Barta's bound for the Heisenberg model on a 9-site fragment of the honeycomb lattice

For 9 spins 1/2, H = Σ Sᵢ·Sⱼ over 8 bonds: 1–3, 2–3, 3–6, 4–5, 4–7, 6–7, 6–8, 8–9. Bound the lowest energy E with total Sᶻ = 1/2, and the step from E to the lowest energy with Sᶻ = 3/2.

Bounds are rounded outwards (lower ones down, upper ones up) unless marked “about”. Errors and the step's range come from the printed bounds.

Rotating the sublattice {3,5,7,8} by π about z (Marshall) makes every exchange element −1/2, so E ≥ min Hψ/ψ for any ψ > 0 on the 126 configurations with 4 spins down. By Lieb–Mattis the ground state has spin (5 − 4)/2 = 1/2, so E is its energy. If a counts antiparallel bonds, ψ = 1 has Hψ/ψ = 2 − a. As a is at most 8 and averages 8×2×4×5/(9×8) = 40/9, −6 ≤ E ≤ −2.444.

Take ψ = tᵃ with t = 1.38. Exchanging an antiparallel bond's spins adds −½t^(the change in a) to the diagonal energy. The worst configuration at each a:
a | configurations | down spins of the worst | Hψ/ψ
8 | 1 | {3,5,7,8} | −2 − ½(2t⁻¹ + 3t⁻² + 2t⁻³ + t⁻⁴) ≥ −4.031
7 | 6 | {3,4,6,9} | −1.5 − ½(2 + 4t⁻¹ + t⁻²) ≥ −4.212
6 | 20 | {3,5,6,9} | −1 − ½(2t + 2 + 2t⁻¹) ≥ −4.105
5 | 36 | {3,5,6,8} | −0.5 − ½(t³ + 2t + 2) ≥ −4.195
4 | 30 | {1,4,7,9} | −½(t³ + t² + 2t) ≥ −3.647
3 | 24 | {1,3,6,7} | 0.5 − ½(t³ + 2t²) ≥ −2.719
2 | 9 | {6,7,8,9} | 1 − ½(t⁴ + t²) ≥ −1.766
So E ≥ −4.212. Raising t worsens the row a = 5, and lowering it a = 7. Numerically, those values of a hold 16% and 30% of the true state's weight.

For comparison, H is the sum of the stars of 1, 2 and 3 bonds around {3,5,7,8}, with the minima −(1 + 2)/4, −(2 + 2)/4 and −(3 + 2)/4, so E ≥ −0.75 − 2×1 − 1.25 = −4.

The eigenvector certifies −3.60189 ≤ E ≤ −3.60188. Barta's and Rayleigh's bounds, each optimized, with parameters counted after symmetry and errors relative to that upper end:
  tᵃ (1 parameter): −4.208 (17%) and −3.365 (6.6%)
  a factor per bond and site (14 parameters): −3.739 (3.8%) and −3.551 (1.4%)
  + pairs at distance 2 (22 parameters, 0.1 s): −3.708 (2.9%) and −3.5955 (0.18%)
  + all pairs (28 parameters, 0.1 s): −3.651 (1.4%) and −3.6002 (0.047%)
Rayleigh's best t is about 1.689, and at its unrounded value Barta's bound is about −5.7.

With 3 spins down, such functions give [−3.205, −3.16983]. So by them alone the step lies between −3.205 + 3.6002 = 0.3952 and −3.16983 + 3.651 = 0.48117. That sector's eigenvector certifies [−3.17055, −3.17054], and the two eigenvectors narrow the difference to [0.43133, 0.43135].